Two electrons in FH₃¹⁰⁺, with neighbouring nuclei 1.1 bohr apart

Nuclei of charges 9, 1, 1 and 1 are fixed with the last three 1.1 bohr from the first, in a plane at 120°. In atomic units and in the continuum, an electron has h = −∇²/2 − Σ Zₖ/rₖ. Bound the lowest level E of H = h₁ + h₂ + 1/r₁₂.

Final and intermediate bounds are rounded outwards (lower ones down, upper ones up). Gaps come from the printed bounds.

1. The united atom. Sharing the kinetic energy and the repulsion as 3/4, 1/12, 1/12, 1/12 makes H an average of ions of charge 12. Their bare ground state has ⟨r₁₂⟩ = 35/192, so Bazley's projection gives E ≥ −144 + min(192/35, 54) = −4848/35 ≥ −138.52.

2. The two lowest levels e₁ and e₂ of h. With K = (κ² − ∇²)/2, each 1/rₖ is K/κ on e^(−κrₖ) and at most K/(2κ) on its K-orthogonal complement (Coulomb Sturmians). In K's inner product their normalized overlap is S = (1 + κd)e^(−κd) at distance d. So h's nth level is at least −κ²/2 if Σ Zₖ + λₙ ≤ 2κ, where λₙ is the nth largest eigenvalue of SₖₗZₗ.
At κ = 10.6, S is at most 0.0002 (d = 1.1) and 0.0001 (d = 1.1√3), and λ₁ is at most the largest row sum with the weights 1, 0.01, 0.01, 0.01:
nucleus 1: 9 + 0.03·0.0002 ≤ 9.001
nuclei 2, 3 and 4: 1 + (9·0.0002 + 0.02·0.0001)/0.01 ≤ 1.181
As 12 + 9.001 ≤ 2·10.6, e₁ ≥ −10.6²/2 = −56.18.
At κ = 6.51, S, rounded up by less than 0.001, is 0.007 and 0.001, and by interlacing λ₂ is at most the largest absolute row sum after removing nucleus 1:
nuclei 2, 3 and 4: 1 + 2·0.001 = 1.002
As 12 + 1.002 ≤ 2·6.51, e₂ ≥ −21.20. Without repulsion, E ≥ −2·56.18 = −112.36.

3. Projecting on the unknown orbital. With Δ = e₂ − e₁, the dipole sum rule limits each coordinate's variance in h's ground state to 1/(2Δ), so ⟨r₁₂⟩ ≤ √(3/Δ) for two electrons in it. Bazley's bound 2e₁ + min(√(Δ/3), Δ) rises with both levels, so their lower bounds may stand in.
E ≥ −2·56.18 + min(√(34.98/3), 34.98) ≥ −108.95.

4. A trial state. Put both electrons in e^(−s) at nucleus 1, with s = 8.7r. Its kinetic energy is (1/2)·8.7², its self-repulsion is (5/8)·8.7, and its potential is 8.7·v(s), with v = 1/s − (1/s + 1)e^(−2s).
Charge 9 at the centre: v = 1.
Charge 3 at distance 1.1: s = 9.57 and v ≥ 0.10449.
So E ≤ 8.7² − 17.4·(9 + 3·0.10449) + (5/8)·8.7 ≤ −80.92.

Result: −108.95 ≤ E ≤ −80.92. Relative to the trial state's total binding, 80.92, the gaps are 71.2% (united atom), 38.9% (no repulsion) and 34.6% (sum rule). A Gaussian basis gives e₁ ≈ −43.23 and e₂ ≈ −12.94 (uncertified), with which step 3 would give −83.28. Every triplet lies above −56.18 − 21.20 = −77.38, so at least 3.54 above E.

Second case. Nuclei of charges 9, 1, 1 and 1 are fixed with the last three 1.4 bohr from the first, in a plane at 120°.

1. The united atom. As in the last case.

2. The two lowest levels e₁ and e₂ of h.
At κ = 10.6, S is at most 0.0001 (d = 1.4) and 0.0001 (d = 1.4√3), and λ₁ is at most the largest row sum with the weights 1, 0.01, 0.01, 0.01:
nucleus 1: 9 + 0.03·0.0001 ≤ 9.001
nuclei 2, 3 and 4: 1 + (9·0.0001 + 0.02·0.0001)/0.01 ≤ 1.091
As 12 + 9.001 ≤ 2·10.6, e₁ ≥ −10.6²/2 = −56.18.
At κ = 6.51, S, rounded up by less than 0.001, is 0.002 and 0.001, and by interlacing λ₂ is at most the largest absolute row sum after removing nucleus 1:
nuclei 2, 3 and 4: 1 + 2·0.001 = 1.002
As 12 + 1.002 ≤ 2·6.51, e₂ ≥ −21.20. Without repulsion, E ≥ −2·56.18 = −112.36.

3. Projecting on the unknown orbital. As in the last case.

4. A trial state. Put both electrons in e^(−s) at nucleus 1, with s = 8.7r. Its kinetic energy is (1/2)·8.7², its self-repulsion is (5/8)·8.7, and its potential is 8.7·v(s), with v = 1/s − (1/s + 1)e^(−2s).
Charge 9 at the centre: v = 1.
Charge 3 at distance 1.4: s = 12.18 and v ≥ 0.082101.
So E ≤ 8.7² − 17.4·(9 + 3·0.082101) + (5/8)·8.7 ≤ −79.75.

Result: −108.95 ≤ E ≤ −79.75. Relative to the trial state's total binding, 79.75, the gaps are 73.7% (united atom), 40.9% (no repulsion) and 36.6% (sum rule). A Gaussian basis gives e₁ ≈ −42.64 and e₂ ≈ −12.31 (uncertified), with which step 3 would give −82.10. Every triplet lies above −56.18 − 21.20 = −77.38, so at least 2.37 above E.

Third case. Nuclei of charges 9, 1, 1 and 1 are fixed with the last three 2 bohr from the first, in a plane at 120°.

1. The united atom. As in the last case.

2. The two lowest levels e₁ and e₂ of h.
At κ = 10.6, S is at most 0.0001 (d = 2) and 0.0001 (d = 2√3), and λ₁ is at most the largest row sum with the weights 1, 0.01, 0.01, 0.01:
nucleus 1: 9 + 0.03·0.0001 ≤ 9.001
nuclei 2, 3 and 4: 1 + (9·0.0001 + 0.02·0.0001)/0.01 ≤ 1.091
As 12 + 9.001 ≤ 2·10.6, e₁ ≥ −10.6²/2 = −56.18.
At κ = 6.51, S, rounded up by less than 0.001, is 0.001 and 0.001, and by interlacing λ₂ is at most the largest absolute row sum after removing nucleus 1:
nuclei 2, 3 and 4: 1 + 2·0.001 = 1.002
As 12 + 1.002 ≤ 2·6.51, e₂ ≥ −21.20. Without repulsion, E ≥ −2·56.18 = −112.36.

3. Projecting on the unknown orbital. As in the last case.

4. A trial state. Put both electrons in e^(−s) at nucleus 1, with s = 8.7r. Its kinetic energy is (1/2)·8.7², its self-repulsion is (5/8)·8.7, and its potential is 8.7·v(s), with v = 1/s − (1/s + 1)e^(−2s).
Charge 9 at the centre: v = 1.
Charge 3 at distance 2: s = 17.4 and v ≥ 0.057471.
So E ≤ 8.7² − 17.4·(9 + 3·0.057471) + (5/8)·8.7 ≤ −78.47.

Result: −108.95 ≤ E ≤ −78.47. Relative to the trial state's total binding, 78.47, the gaps are 76.5% (united atom), 43.2% (no repulsion) and 38.8% (sum rule). A Gaussian basis gives e₁ ≈ −42.00 and e₂ ≈ −11.64 (uncertified), with which step 3 would give −80.82. Every triplet lies above −56.18 − 21.20 = −77.38, so at least 1.09 above E.